A sum of squares for two coupled anharmonic coordinates

(a) A particle in two dimensions has H = −∇² + V with V = y⁴ + 4x² − 9xy + 9y² (ħ²/2m = 1). E₀ is its lowest energy. Enclose E₀ between a sum of squares and a Gaussian.
(b) As in (a), with V = 4y⁴ + 4x² − 9xy + 9y².
(c) As in (a), with V = 9y⁴ + 4x² − 9xy + 9y².

Bounds are rounded outwards (lower ones down, upper ones up). Gaps and percentages come from the rounded numbers as printed.

(a) For any real vector field W, H = ΣAᵢ†Aᵢ + U with Aᵢ = ∂ᵢ + Wᵢ and U = V + div W − |W|². So E₀ ≥ min U.

W = (5x/4, 5y/4) has div W = 5/2 and |W|² = 25x²/16 + 25y²/16, so
  U = y⁴ + 39x²/16 − 9xy + 119y²/16 + 5/2
    = (y² − 17/32)² + (39/16)(x − 24y/13)² + 5y²/26 + 2271/1024
and E₀ ≥ 2271/1024 > 2.21.

W = (x, 3y/2) has div W = 5/2 and |W|² = x² + 9y²/4, so
  U = y⁴ + 3x² − 9xy + 27y²/4 + 5/2
    = (y² − 1/8)² + 3(x − 3y/2)² + y²/4 + 159/64
and E₀ ≥ 159/64 > 2.48.

Upper bound. Let ψ² be Gaussian with covariance C = [[α, κ], [κ, β]] and mean 0, so that its kinetic energy is tr C⁻¹/4. Here ⟨V⟩ = 3β² + 4α − 9κ + 9β. With α = 3/10, β = 1/5 and κ = 1/10, E₀ ≤ (1 + 3/2) + (3/25 + 6/5 − 9/10 + 9/5) = 118/25 = 4.72.

So 2.48 ≤ E₀ ≤ 4.72, a gap of 48% of the zero-point energy. Numerically (uncertified) E₀ ≈ 4.702. On the same scale the lower bounds 2.21 and 2.48 miss it by 53% and 47%, and the upper by 0.38%.

(b) W = (4x/3, 4y/3) has div W = 8/3 and |W|² = 16x²/9 + 16y²/9, so
  U = 4y⁴ + 20x²/9 − 9xy + 65y²/9 + 8/3
    = 4(y² − 11/36)² + (20/9)(x − 81y/40)² + 133y²/240 + 743/324
and E₀ ≥ 743/324 > 2.293.

W = (x, 2y) has div W = 3 and |W|² = x² + 4y², so
  U = 4y⁴ + 3x² − 9xy + 5y² + 3
    = 4(y² − 7/32)² + 3(x − 3y/2)² + 719/256
and E₀ ≥ 719/256 > 2.808.

Upper bound. Here ⟨V⟩ = 12β² + 4α − 9κ + 9β. With α = 1/3, β = 1/6 and κ = 1/12, E₀ ≤ (6/7 + 12/7) + (1/3 + 4/3 − 3/4 + 3/2) = 419/84 < 4.989.

So 2.808 ≤ E₀ ≤ 4.989, a gap of 44% of the zero-point energy. Numerically (uncertified) E₀ ≈ 4.9749. On the same scale the lower bounds 2.293 and 2.808 miss it by 54% and 44%, and the upper by 0.28%.

(c) W = (3x/2, 3y/2) has div W = 3 and |W|² = 9x²/4 + 9y²/4, so
  U = 9y⁴ + 7x²/4 − 9xy + 27y²/4 + 3
    = 9(y² − 7/24)² + (7/4)(x − 18y/7)² + 3y²/7 + 143/64
and E₀ ≥ 143/64 > 2.234.

W = (x, 2y) has div W = 3 and |W|² = x² + 4y², so
  U = 9y⁴ + 3x² − 9xy + 5y² + 3
    = 9(y² − 7/72)² + 3(x − 3y/2)² + 1679/576
and E₀ ≥ 1679/576 > 2.914.

W = (9x/5 − 13y/15, 101y/30 − 13x/15) has div W = 31/6 and |W|² = 898x²/225 − 403xy/45 + 10877y²/900, so
  U = 9y⁴ + 2x²/225 − 2xy/45 − 2777y²/900 + 31/6
    = 9(y² − 71/405)² + (2/225)(x − 5y/2)² + 13y²/900 + 178243/36450
and E₀ ≥ 178243/36450 > 4.890.

Upper bound. Here ⟨V⟩ = 27β² + 4α − 9κ + 9β. With α = 3/10, β = 3/20 and κ = 3/50, E₀ ≤ (125/138 + 125/69) + (243/400 + 6/5 − 27/50 + 27/20) = 49081/9200 < 5.335.

So 4.890 ≤ E₀ ≤ 5.335, a gap of 8.4% of the zero-point energy. Numerically (uncertified) E₀ ≈ 5.2939. On the same scale the lower bounds 2.234, 2.914 and 4.890 miss it by 58%, 45% and 7.6%, and the upper by 0.78%.